Finite-size gap criteria for a 4-state chain with a matrix-product ground state

On an infinite chain with the states |0⟩, |1⟩, |2⟩, |3⟩, Ω has amplitudes ⋯A(s₁)A(s₂)⋯, where
A(0) = [[1,1], [1,1]]
A(1) = [[1,−1], [1,0]]
A(2) = [[1,−2], [0,0]]
A(3) = [[2,−2], [−1,1]]
In H = Σhᵢ, each h projects 2 adjacent sites on the kernel of their density matrix in Ω. Bound the bulk gap Δ.

All bounds are rounded outwards (lower ones down, upper ones up). The percentage width comes from the printed bounds.

The entries of A(s₁)A(s₂) give the 2-site states that occur in Ω:
(1,1): 2|00⟩ + 2|01⟩ + |02⟩ + |03⟩ + |12⟩ + 3|13⟩ − |20⟩ − |21⟩ + |22⟩ + 4|23⟩ + 2|32⟩ + 6|33⟩
(1,2): 2|00⟩ − |01⟩ − 2|02⟩ − |03⟩ − |11⟩ − 2|12⟩ − 3|13⟩ − |20⟩ − |21⟩ − 2|22⟩ − 4|23⟩ − 2|31⟩ − 4|32⟩ − 6|33⟩
(2,1): 2|00⟩ + 2|01⟩ + |02⟩ + |03⟩ + |10⟩ + |11⟩ + |12⟩ + 2|13⟩ − |32⟩ − 3|33⟩
(2,2): 2|00⟩ − |01⟩ − 2|02⟩ − |03⟩ + |10⟩ − |11⟩ − 2|12⟩ − 2|13⟩ + |31⟩ + 2|32⟩ + 3|33⟩
They span 4 of 16 dimensions. Products of length 1 span all 2×2 matrices and 2 sites have exactly 4 zero-energy states. So on any longer stretch those differ only by their end indices, and Ω is the infinite chain's only one. The range of h is the orthogonal complement, spanned by these vectors:
|30⟩
|02⟩ − |12⟩; |20⟩ − |21⟩; |01⟩ − |02⟩ − |10⟩ + |20⟩; |00⟩ − |01⟩ − |10⟩ + |12⟩ + |20⟩; |02⟩ − |03⟩ − |20⟩ − |22⟩ + |31⟩; |03⟩ + |11⟩ − |13⟩ − |20⟩ + |22⟩; |11⟩ − |20⟩ + |22⟩ − |23⟩ − |31⟩ + |32⟩; |01⟩ − |03⟩ − |13⟩ + |20⟩ + |22⟩ + |23⟩ − |32⟩; |02⟩ − |03⟩ + |10⟩ + |11⟩ − |23⟩ − |32⟩ + |33⟩; |10⟩ + |12⟩ − |13⟩ + |20⟩ − |22⟩ + |23⟩ − |31⟩; |01⟩ + |02⟩ − |11⟩ + |12⟩ − |13⟩ − |20⟩ − |23⟩ + |32⟩

H² is H plus anticommutators, and only those of overlapping terms can be negative. Projectors obey {h₁,h₂} ≥ −c(h₁ + h₂), where c² is the largest eigenvalue x < 1 of h₁h₂. Its distinct blocks with such an x above 0:
On the 64 states connected to |000⟩ h₁ and h₂ have ranks 48 and 48; x = 0.6936
So c ≤ 0.833: H² ≥ (1 − 2c)H has coefficient −0.666 and fails.

Finite-size criteria. Let εₘ be the least nonzero level of m consecutive terms. Here ε₄ ≥ 0.1121, so for weights wⱼ the translates of (Σwⱼhⱼ)² sum to at least ε₄(Σwⱼ)²H/4, by Cauchy–Schwarz. That sum counts the products of terms n apart with weight qₙ = Σwⱼwⱼ₊ₙ. Compared with q₁H², it lacks only products of commuting terms, which are ≥ 0, and h² = h bounds its excess.
Knabe's flat weights: w = (1, 1, 1, 1), q = (4, 3, 2, 1), so 3H² + H ≥ (4²/4)·0.1121H, which is empty unless ε₄ > 1/4.
Gosset and Mozgunov's j(m + 1 − j): w = (2, 3, 3, 2), q = (26, 21, 12, 4), so 21H² + 5H ≥ (10²/4)·0.1121H, which is empty unless ε₄ > 1/5.

The transfer map E(X) = ΣA(s)XA(s)ᵀ is [[7,−6,−6,10], [0,3,2,−1], [0,2,3,−1], [3,0,0,2]] on X₁₁,X₁₂,X₂₁,X₂₂. From (x + 1)(x − 1)(x − 4)(x − 11) = 0 its top eigenvalue is λ = 11, with left eigenvector L = [[3,−3], [−3,4]] and right R = [[18,−1], [−1,6]]. The next in modulus is 4, so the correlation length is 0.989.

One site has density matrix [[22,17,0,−12], [17,36,39,44], [0,39,138,297], [−12,44,297,728]]/924. A single mode Σₓe^(ikx)(Oₓ − ⟨O⟩)Ω is orthogonal to Ω, so Δ is at most its energy f/S, where f and S are the Fourier sums over all x of ⟨O₀†HOₓ⟩ and of the connected Cₓ = ⟨O₀†Oₓ⟩. Cₓ and S come from unrounded values. The 9 best distinct bounds from the |s⟩⟨t|, with k the best multiple of π/2 or π/3 for each O:
O | ⟨O⟩ | C₀, C₁, C₂ | f | k | S | Δ ≤
|0⟩⟨0| | 1/42 | 41/1764, 0.00809, 0.00298 | 0.02093 − 0.0002626 cos k | 0 | 0.04877 | 0.424
|0⟩⟨1| | 17/924 | 0.0386, 0.00251, 0.000896 | 0.0517 − 0.00146 cos k | 0 | 0.0464 | 1.09
|1⟩⟨0| | 17/924 | 0.0235, 0.00251, 0.000896 | 0.03402 + 0.0007349 cos k | 0 | 0.03128 | 1.12
|1⟩⟨1| | 3/77 | 222/5929, 0.00635, 0.00274 | 0.05339 + 0.003041 cos k | 0 | 0.05865 | 0.963
|1⟩⟨3| | 1/21 | 0.786, 0.00255, 0.00567 | 0.870 + 0.0173 cos k | π | 0.792 | 1.08
|3⟩⟨0| | −1/77 | 0.0236, −1/5929, 52/65219 | 0.02878 + 0.0004514 cos k | π | 0.02553 | 1.11
|3⟩⟨1| | 1/21 | 178/4851, 0.00255, 0.00567 | 0.0330 + 0.00647 cos k | π | 0.0429 | 0.619
|3⟩⟨2| | 9/28 | 397/8624, 117/8624, 0.00294 | 0.0588 + 0.0160 cos k | 0 | 0.0806 | 0.929
|3⟩⟨3| | 26/33 | 182/1089, 26/1089, 0.0174 | 0.2176 + 0.03106 cos k | 0 | 0.2672 | 0.931
Optimizing a plane wave of one tensor B that replaces the A's on 1, 2, 3, 4 sites (12, 48, 192, 768 parameters, 4 s) gives Δ ≤ 0.138, 0.126, 0.125, 0.125 at k = 0.

The lower bounds from each length follow, but no length makes a finite-size criterion positive. A semidefinite program also finds a γ for which H² − γH splits into positive m-term pieces and positive distant products, so Δ ≥ γ.
m | largest matrix | εₘ ≥ | unknowns in the program | γ | seconds
2 | 64 | 0.1672 | 67 | fails (≈ −0.30) | 0.05
3 | 256 | 0.1280 | 1830 | 0.0757 | 4
4 | 1024 | 0.1121 | – | not run | 1

So 0.0757 ≤ Δ ≤ 0.125, a width of 39% of the upper bound.

Multiplying A(3) by t and rebuilding h gives these brackets, from γ on 3 terms and B on 3 sites:
t | correlation length | Δ
1/3 | 0.597 | 0.0386 to 0.0458
1/2 | 0.914 | 0.0664 to 0.0862
1 | 0.989 | 0.0757 to 0.125
2 | 0.462 | 0.132 to 0.144
3 | 0.341 | 0.122 to 0.123
So t = 2 has a larger gap than t = 3, despite its longer correlation length.